Beyond T2 with three-electron density matrices: thiirane (C₂H₄S) with C1–C2 at 2.1 Å, (6e, 6o)

The model geometry is C2v, with these bond lengths in Å: C1–C2 1.48; each C–S 1.81; C1–H1, C1–H2, C2–H3, C2–H4 1.09. Angle: H1–C1–C2 118°. Dihedral: S–C1–C2–H3 −107°. From there C1–C2 is set to 2.1 Å, with the other exactly given coordinates fixed. H is the Coulomb Hamiltonian of 6 electrons in the 6 natural orbitals of a ¹A₁ CASSCF/cc-pVDZ solution, with 13 inner orbitals (6 a₁, 1 a₂, 3 b₁, 3 b₂) kept full. This finite model is defined by its integrals in double precision, and its lower bounds say nothing about the continuum.

Orbitals (C2v labels; main atomic weights):
1 (a₁): σ(C–S); S 3p 54%, C 2p 35%
2 (b₂): σ(C–S); S 3p 49%, C 2p 40%
3 (a₁): σ(C1–C2); C 2p 94%
4 (b₂): σ*(C1–C2); C 2p 90%
5 (b₂): σ*(C–C, C–S); S 3p 47%, C 2p 35%
6 (a₁): σ*(C–S); S 3p 37%, C 2p 31%

The determinant Φ with occupations |222000⟩ lies at −475.4766 hartree. E is H's lowest singlet eigenvalue, in millihartree (mEh) from there, and −E will be called the correlation energy. How much of the gap that the two-electron conditions leave do the four three-electron conditions close, and which of them matter?

Energy bounds are rounded outwards (lower ones down, upper ones up). The gaps and percentages that follow come from the printed numbers, except the last sentence's shares, which are rounded to add up to 100%.

⟨H⟩ is linear in the one- and two-electron density matrices (the moments), so its minimum under conditions that every state obeys is a lower bound, here certified in interval arithmetic. The minimizing moments are called the optimum. With annihilators a, occupations n = a†a and their total N, ⟨B†B⟩ ≥ 0 for any linear combination B of monomials aa (D), a†a† (Q) or a†a (G). For aaa (T1) or a†aa (T2), the three-electron terms cancel in ⟨B†B + BB†⟩ ≥ 0. The moments are spin-invariant, and obey the sum rules ⟨X(N − 6)⟩ = ⟨XS_z⟩ = 0 for X = 1 or a†a.

Full CI (92 ¹A₁ functions) gives a state Ψ with the leading weights |222000⟩ 0.905, |220200⟩ 0.054, |112011⟩ 0.0094, |121110⟩ 0.0077, |202020⟩ 0.0068, |211101⟩ 0.0060. Ψ proves E ≤ −93.8280 and is numerically exact, so a lower bound's gap to that is its own slack. With two-electron moments alone:
conditions | E ≥ | gap | gap over −E | seconds
DQG | −100.93 | 7.102 | 7.6% | 0.1
DQG+T1 | −96.46 | 2.632 | 2.8% | 0.3
DQG+T1+T2 | −94.299 | 0.471 | 0.50% | 1.1

T1 and T2 each ask only that a sum of two squares be positive. With three-electron moments as further unknowns, each square can be held positive alone: ⟨B†B⟩ ≥ 0 for B of type aaa (D3) and a†a†a† (Q3), which add up to T1, and a†aa (E3) and a†a†a (F3), which add up to T2. The sum rules, now also with X = a†a†aa, tie the 20 electron triples to the 15 pairs. The unknowns grow from 201 to 1,571, and the new conditions are matrices of these sizes, by spatial symmetry.
operators | a₁ | b₂
D3, Q3, spin 1/2 | 35 | 35
D3, Q3, spin 3/2 | 10 | 10
E3, F3, spin 1/2 | 108 | 108
E3, F3, spin 3/2 | 45 | 45

Each line below adds some of them to DQG+T1+T2. An eigenvalue is the least value of a condition's mean square over B with coefficients of norm 1, and the last column has those below −10⁻⁵ of the conditions left out, at the optimum found. That optimum is uncertified. Its three-electron moments do not enter ⟨H⟩ and need not be unique, so one violated inequality can sometimes be mended at no cost, even where the whole condition cannot.
added | E ≥ | gap over −E | share of the DQG+T1+T2 gap closed | seconds | eigenvalues
D3 and Q3 | −94.299 | 0.50% | 0% | 7.7 | E3 −0.0047, F3 −0.0049
E3 | −93.8970 | 0.074% | 85% | 7.1 | D3 −0.00001, Q3 −0.00042, F3 −0.00052
F3 | −93.8896 | 0.066% | 87% | 7.1 | D3 −0.00037, Q3 −0.00002, E3 −0.00056
E3 and F3 | −93.8451 | 0.018% | 96% | 11 | –
all four | −93.8448 | 0.018% | 96% | 11 | –

With D3 and Q3, the optimum violates F3, for example on orbitals 1, 2 [σ(C–S)], 3 [σ(C1–C2)], 5 [σ*(C–C, C–S)] and 6 [σ*(C–S)]. Take B₁ = a†₃↑a†₅↑a₂↓, B₂ = a†₃↑a†₆↑a₁↓, B₃ = a†₂↑a†₅↑a₃↓ and B₄ = a†₁↑a†₃↑a₆↓.
rounded mean of | Ψ | optimum
B₁†B₁ = n₂↓(1−n₃↑)(1−n₅↑) = n₂↓ − n₂↓n₃↑ − n₂↓n₅↑ + n₂↓n₃↑n₅↑ | 0.05782 | 0.05762
B₂†B₂ = n₁↓(1−n₃↑)(1−n₆↑) | 0.05758 | 0.05756
B₃†B₃ = (1−n₂↑)n₃↓(1−n₅↑) | 0.00362 | 0.00367
B₄†B₄ = (1−n₁↑)(1−n₃↑)n₆↓ | 0.00048 | 0.00027
B₁†B₂ = −(1−n₃↑)a†₂↓a†₆↑a₅↑a₁↓ | 0.00073 | 0.00052
B₁†B₃ = −(1−n₅↑)a†₂↑a†₂↓a₃↓a₃↑ | −0.00220 | −0.00210
B₁†B₄ = (1−n₃↑)a†₁↑a†₂↓a₆↓a₅↑ | −0.00388 | −0.00200
B₂†B₃ = a†₁↓a₆↑a₃↑a†₂↑a†₅↑a₃↓ = −a†₁↓a†₂↑a†₅↑a₆↑a₃↓a₃↑ | 0.00032 | 0.00013
B₂†B₄ = (1−n₃↑)a†₁↑a†₁↓a₆↓a₆↑ | −0.00332 | −0.00354
B₃†B₄ = a†₃↓a₅↑a₂↑a†₁↑a†₃↑a₆↓ = a†₁↑a†₃↑a†₃↓a₆↓a₅↑a₂↑ | 0.00008 | −0.00037
For B = B₁ + B₂ + 2B₃ + 17B₄, the last column gives ⟨B†B⟩ = 0.05762 + 0.05756 + 4×0.00367 + 289×0.00027 + 2×0.00052 − 4×0.00210 − 34×0.00200 + 4×0.00013 − 34×0.00354 − 68×0.00037 = −0.01247, against 0.02318 in Ψ. T2 lets this pass, because the optimum's ⟨BB†⟩ is about 262, which makes up for it. Imposing this 4×4 block alone gains next to nothing.

With E3, the optimum violates F3, for example on orbitals 1, 2 [σ(C–S)], 3 [σ(C1–C2)], 5 [σ*(C–C, C–S)] and 6 [σ*(C–S)]. Take B₁ = a†₅↑a†₆↓a₃↓, B₂ = a†₅↓a†₆↑a₃↓, B₃ = a†₁↑a†₂↓a₃↓ and B₄ = a†₁↓a†₂↑a₃↓.
rounded mean of | Ψ | optimum
B₁†B₁ = n₃↓(1−n₅↑)(1−n₆↓) = n₃↓ − n₃↓n₅↑ − n₃↓n₆↓ + n₃↓n₅↑n₆↓ | 0.914025 | 0.913810
B₂†B₂ = n₃↓(1−n₅↓)(1−n₆↑) | 0.913608 | 0.913400
B₃†B₃ = (1−n₁↑)(1−n₂↓)n₃↓ | 0.004686 | 0.004651
B₄†B₄ = (1−n₁↓)(1−n₂↑)n₃↓ | 0.004693 | 0.004644
B₁†B₂ = n₃↓a†₅↓a†₆↑a₆↓a₅↑ | −0.004430 | −0.004441
B₁†B₃ = n₃↓a†₁↑a†₂↓a₆↓a₅↑ | −0.037886 | −0.037756
B₁†B₄ = n₃↓a†₁↓a†₂↑a₆↓a₅↑ | 0.052241 | 0.052230
B₂†B₃ = n₃↓a†₁↑a†₂↓a₆↑a₅↓ | 0.052193 | 0.052151
B₂†B₄ = n₃↓a†₁↓a†₂↑a₆↑a₅↓ | −0.037896 | −0.037763
B₃†B₄ = n₃↓a†₁↓a†₂↑a₂↓a₁↑ | −0.004199 | −0.004160
For B = 2B₁ − 2B₂ + 20B₃ − 21B₄, the last column gives ⟨B†B⟩ = 4×0.913810 + 4×0.913400 + 400×0.004651 + 441×0.004644 + 8×0.004441 − 80×0.037756 − 84×0.052230 − 80×0.052151 − 84×0.037763 + 840×0.004160 = −0.004800, against 0.039317 in Ψ. T2 lets this pass, because the optimum's ⟨BB†⟩ is about 48, which makes up for it. Imposing this 4×4 block alone gains next to nothing.

The optima can be compared with Ψ. In this selection, n with no arrow counts both spins, and S is an orbital's spin.
rounded mean of | Ψ | all four | DQG+T1+T2 | DQG
n₁ | 1.970 | 1.970 | 1.969 | 1.965
n₂ | 1.964 | 1.964 | 1.963 | 1.958
n₃ | 1.872 | 1.872 | 1.872 | 1.862
n₄ | 0.127 | 0.127 | 0.127 | 0.137
n₅ | 0.039 | 0.039 | 0.040 | 0.044
n₆ | 0.029 | 0.029 | 0.029 | 0.034
a†₄↑a†₄↓a₃↓a₃↑ | −0.227 | −0.227 | −0.226 | −0.238
a†₅↑a†₅↓a₂↓a₂↑ | −0.084 | −0.084 | −0.086 | −0.114
a†₆↑a†₆↓a₁↓a₁↑ | −0.055 | −0.055 | −0.056 | −0.088
S₅·S₆ | −0.008 | −0.008 | −0.008 | −0.002
S₃·S₄ | −0.007 | −0.007 | −0.007 | −0.007

So −93.8448 ≤ E ≤ −93.8280. The three-electron conditions divide the gap by about 0.471/0.0168 = 28, for 10 times the run time. What is left is the sum of the certificate's squares in Ψ. In the one found, before rounding, E3 holds 51%, F3 holds 46% and the others 3%.